Proving the ground-state spin of a dimer of σ-, π- and δ-bonded ions with five electrons as the hopping varies

The cluster has eight orbitals and five electrons, with model parameters in eV:
- ions A and B: orbitals σ, π, π′ and δ at ε = 0, with σ raised by 0.3; U = 4, J = 0.8
Each atom has Σ εᵢnᵢ + U Σ nᵢ↑nᵢ↓, plus Kanamori's (U − 5J/2)nᵢnⱼ − 2J Sᵢ·Sⱼ + J(c†ᵢ↑c†ᵢ↓cⱼ↓cⱼ↑ + h.c.) for each pair of its orbitals. The hopping −t Σσ (c†ᵢσ cⱼσ + h.c.) has t = 2.8 for A(σ)–B(σ); t = 1.4 for A(π)–B(π) and A(π′)–B(π′); t = 0.35 for A(δ)–B(δ).

Let H(λ) be this Hamiltonian with every hopping multiplied by λ. E(S) is the finite model's lowest energy with five electrons and total spin S. Which spin is lowest at each point of 0.4 ≤ λ ≤ 1.6?

Lower bounds are rounded down, intervals where the spin is proved are rounded inwards, and those that contain a crossing outwards. Percentages come from the printed intervals.

Values on a grid prove nothing in between, but each E is a minimum of functions linear in λ, and so is concave. It therefore lies above the chord through any two lower bounds, between their points, and below the straight line ⟨H(λ)⟩ of any one trial state, whose slope is that state's hopping energy per unit λ. The lower bounds below come from verified Cholesky factorizations (the numbers of multiplets are 1008 for S = 1/2, 504 for S = 3/2 and 56 for S = 5/2; 2.6 s in all), and the lines from the lowest state at each point, rounded upwards.

λ | E(1/2) ≥ | line above E(1/2) | E(3/2) ≥ | line above E(3/2) | E(5/2) ≥ | line above E(5/2)
0.4 | 5.5685 | 7.3479 − 4.4483λ | 5.3407 | 7.0048 − 4.1599λ | 4.8646 | 6.8885 − 5.0595λ
0.797 | 2.8796 | 9.3473 − 8.1149λ | 2.7858 | 8.9463 − 7.7295λ | 2.7830 | 7.0604 − 5.3666λ
0.8 | 2.8553 | 9.3551 − 8.1246λ | 2.7626 | 8.9511 − 7.7355λ | 2.7669 | 7.0614 − 5.3679λ
0.985 | 1.3053 | 9.7696 − 8.5931λ | 1.3034 | 9.1978 − 8.0145λ | 1.7678 | 7.1155 − 5.429λ
1 | 1.1761 | 9.7982 − 8.6219λ | 1.1830 | 9.2146 − 8.0314λ | 1.6863 | 7.1194 − 5.4329λ
1.6 | −4.2235 | 10.5787 − 9.2512λ | −3.7685 | 9.6738 − 8.4013λ | −1.6051 | 7.2302 − 5.5219λ

The lines above E(1/2) from λ = 1 and 1.6 meet at λ ≈ 1.24027, at a height of −0.8953. The nearest rival chord, under E(3/2), is at −0.7998 there and clears both ends too, so S = 1/2 on that whole interval. Between λ = 0.4 and 0.797, the chord under E(3/2) minus the line 6.8885 − 5.0595λ above E(5/2) goes from 0.4760 to −0.0702785, which gives S = 5/2 from 0.4 up to 0.745. Between λ = 0.985 and 0.8, the chord under E(5/2) minus the line 9.1978 − 8.0145λ above E(3/2) goes from 0.4642825 to −0.0193, which gives S = 3/2 from 0.985 down to 0.808. Between λ = 1 and 0.985, the chord under E(3/2) minus the line 9.7982 − 8.6219λ above E(1/2) goes from 0.0067 to −0.0022285, which gives S = 1/2 from 1 down to 0.989. The points were chosen one at a time, each near the middle of a long stretch that was still open. Using every interval's chords and the lines from its two ends, they decide this much:

point added | proved | share of the range left open
0.4 and 1.6 | S = 5/2 on (0.4, 0.58); S = 1/2 on (1.33, 1.6) | 63%
1 | S = 5/2 on (0.4, 0.66); S = 1/2 on (1, 1.6) | 28%
0.8 | S = 5/2 on (0.4, 0.795); S = 3/2 on (0.799, 0.98); S = 1/2 on (0.991, 1.6) | 1.3%
0.985 | S = 5/2 on (0.4, 0.7958); S = 3/2 on (0.7984, 0.9879); S = 1/2 on (0.9886, 1.6) | 0.28%
0.797 | S = 5/2 on (0.4, 0.7981); S = 3/2 on (0.79823, 0.98797); S = 1/2 on (0.98853, 1.6) | 0.058%

The sextet and the quartet cross somewhere in 0.79810 ≤ λ ≤ 0.79823. At λ = 0.797 their lines' slopes are −5.3666 and −7.7295, so raising λ favours the quartet. The quartet and the doublet cross somewhere in 0.98797 ≤ λ ≤ 0.98853. At λ = 0.985 their lines' slopes are −8.0145 and −8.5931, so raising λ favours the doublet.